Bound states of a waveguide dead end with one lead

· · A B · · · ·
· · C · · · · ↑
· D E · · F G H
· · I J K L · ·
· M N O P · · ·
Q R S · · · · ·

The lettered columns are 2, 1, 3, 1, 1, 3, 3 and 2 wide, and the rows, from the top, 3, 2, 1, 1, 1 and 1 high. The arrow continues its row or column to infinity. With hard walls, bound the eigenvalues λₙ of −∇² below the continuum.

Bounds are rounded outwards (lower ones down, upper ones up). Gaps and binding energies come from the printed numbers.

The lead is 2 wide, so the continuum's edge is π²/4 = 2.467401. Hersch's method gives each shared border its own number p, and adds p∫ψ² over that border to the energy on one side and −p∫ψ² on the other, which changes nothing in total. Each piece then separates into intervals with these Robin coefficients at their ends (∞ at walls), and λ₁ is at least the lowest piece's level. The table gives each interval's two coefficients and its ground state, with rounded constants and coordinates measured within the piece, and adds up the exact levels, each rounded down.

piece | x ends: ground state | y ends: ground state | level ≥
A | (∞, 1.04): sin(0.824x) | (0.04, ∞): sin(0.548(3−y)) | 0.678 + 0.300 = 0.978
B | (−1.04, ∞): sinh(0.348(1−x)) | (∞, ∞): sin(πy/3) | −0.121 + 1.096 = 0.975
C | (∞, ∞): sin(πx/3) | (−0.18, −0.04): cosh(0.346(2−y) − 0.12) | 1.096 − 0.120 = 0.976
D | (∞, −2.99): sinh(2.97x) | (∞, ∞): sin(πy) | −8.848 + 9.869 = 1.021
E | (2.99, ∞): sin(0.945(3−x)) | (−0.08, 0.18): cos(0.288y + 0.27) | 0.893 + 0.082 = 0.975
F | (∞, 2.98): sin(0.945x) | (−0.97, ∞): sin(0.299(1−y)) | 0.892 + 0.089 = 0.981
G | (−2.98, 1.85): cosh(2.98(3−x) + 0.73) | (∞, ∞): sin(πy) | −8.881 + 9.869 = 0.988
H | (−1.85, ∞): sinh(1.85(2−x)) | (∞, 1.22): sin(2.10y) | −3.415 + 4.399 = 0.984
I | (∞, 1.4): sin(0.863x) | (0.16, 0.08): cos(0.484y − 0.32) | 0.744 + 0.233 = 0.977
J | (−1.4, 1.34): cosh(1.40(1−x) + 1.9) | (0.26, ∞): sin(1.72(1−y)) | −1.972 + 2.961 = 0.989
K | (−1.34, 1.76): sinh(1.31(1−x) + 0.96) | (0.12, ∞): sin(1.64(1−y)) | −1.722 + 2.701 = 0.979
L | (−1.76, ∞): sinh(1.76(3−x)) | (∞, 0.97): sin(2.02y) | −3.098 + 4.075 = 0.977
M | (∞, −1.63): sinh(1.46x) | (0.35, ∞): sin(1.77(1−y)) | −2.146 + 3.120 = 0.974
N | (1.63, 1.02): sin(0.708x + 0.41) | (0.9, −0.16): cos(0.689y − 0.92) | 0.501 + 0.474 = 0.975
O | (−1.02, 1.38): sinh(0.970(1−x) + 0.87) | (∞, −0.26): sin(1.39y) | −0.942 + 1.918 = 0.976
P | (−1.38, ∞): sinh(1.11(1−x)) | (∞, −0.12): sin(1.49y) | −1.231 + 2.221 = 0.990
Q | (∞, −2.98): sinh(2.98x) | (∞, ∞): sin(πy) | −8.881 + 9.869 = 0.988
R | (2.98, −1.04): sinh(0.846x + 0.29) | (∞, −0.35): sin(1.31y) | −0.717 + 1.715 = 0.998
S | (1.04, ∞): sin(0.824(3−x)) | (∞, −0.9): sin(0.542y) | 0.678 + 0.294 = 0.972

The lead at H, with p = −1.22, has π²/4 − 1.22² ≥ 0.979. So λ₁ ≥ 0.972.

Cutting off a lead 1.5 widths down with a Robin wall of coefficient κ leaves a tail that costs at least its threshold minus κ². So λₙ is at least the smaller of that and the cut region's n-th level, which finite elements bound by Lehmann–Goerisch. The same functions, with tails that decay at the rate κ, give upper bounds. Binding is the edge minus the upper bound.

n | κ | lower | upper | binding/edge | gap/binding
1 | 1.187 | 1.05694 | 1.05697 | 57.2% | 0.0021%
2 | 1.092 | 1.27421 | 1.27424 | 48.4% | 0.0025%
3 | 0.7616 | 1.88715 | 1.88717 | 23.5% | 0.0034%

Neumann cuts at the arrows' tails leave level 4 at or above 2.724, so exactly three levels lie below the edge. The maps give the trial probabilities in percent (uncertified), with the sign of ψ, or ± where both signs matter.

n = 1, with under 1% in the lead:
 ·  · 24  1  ·  ·  ·  ·
 ·  · 28  ·  ·  ·  ·  ·
 · <1 17  ·  · <1 <1 <1
 ·  · 16  1 <1 <1  ·  ·
 · <1 11 <1 <1  ·  ·  ·
<1 <1  2  ·  ·  ·  ·  ·

n = 2, with under 1% in the lead:
  ·   · +45  +3   ·   ·   ·   ·
  ·   ·  +7   ·   ·   ·   ·   ·
  ·  <1  −6   ·   ·  <1  <1  <1
  ·   · −17  −1  <1  <1   ·   ·
  ·  <1 −16  −1  <1   ·   ·   ·
 <1  <1  −4   ·   ·   ·   ·   ·

n = 3, with under 1% in the lead:
  ·   · −23  −3   ·   ·   ·   ·
  ·   · +36   ·   ·   ·   ·   ·
  ·  <1 +10   ·   ·  <1  <1  <1
  ·   ·  −4  <1  <1  <1   ·   ·
  ·  <1 −17  −1  <1   ·   ·   ·
 <1  <1  −6   ·   ·   ·   ·   ·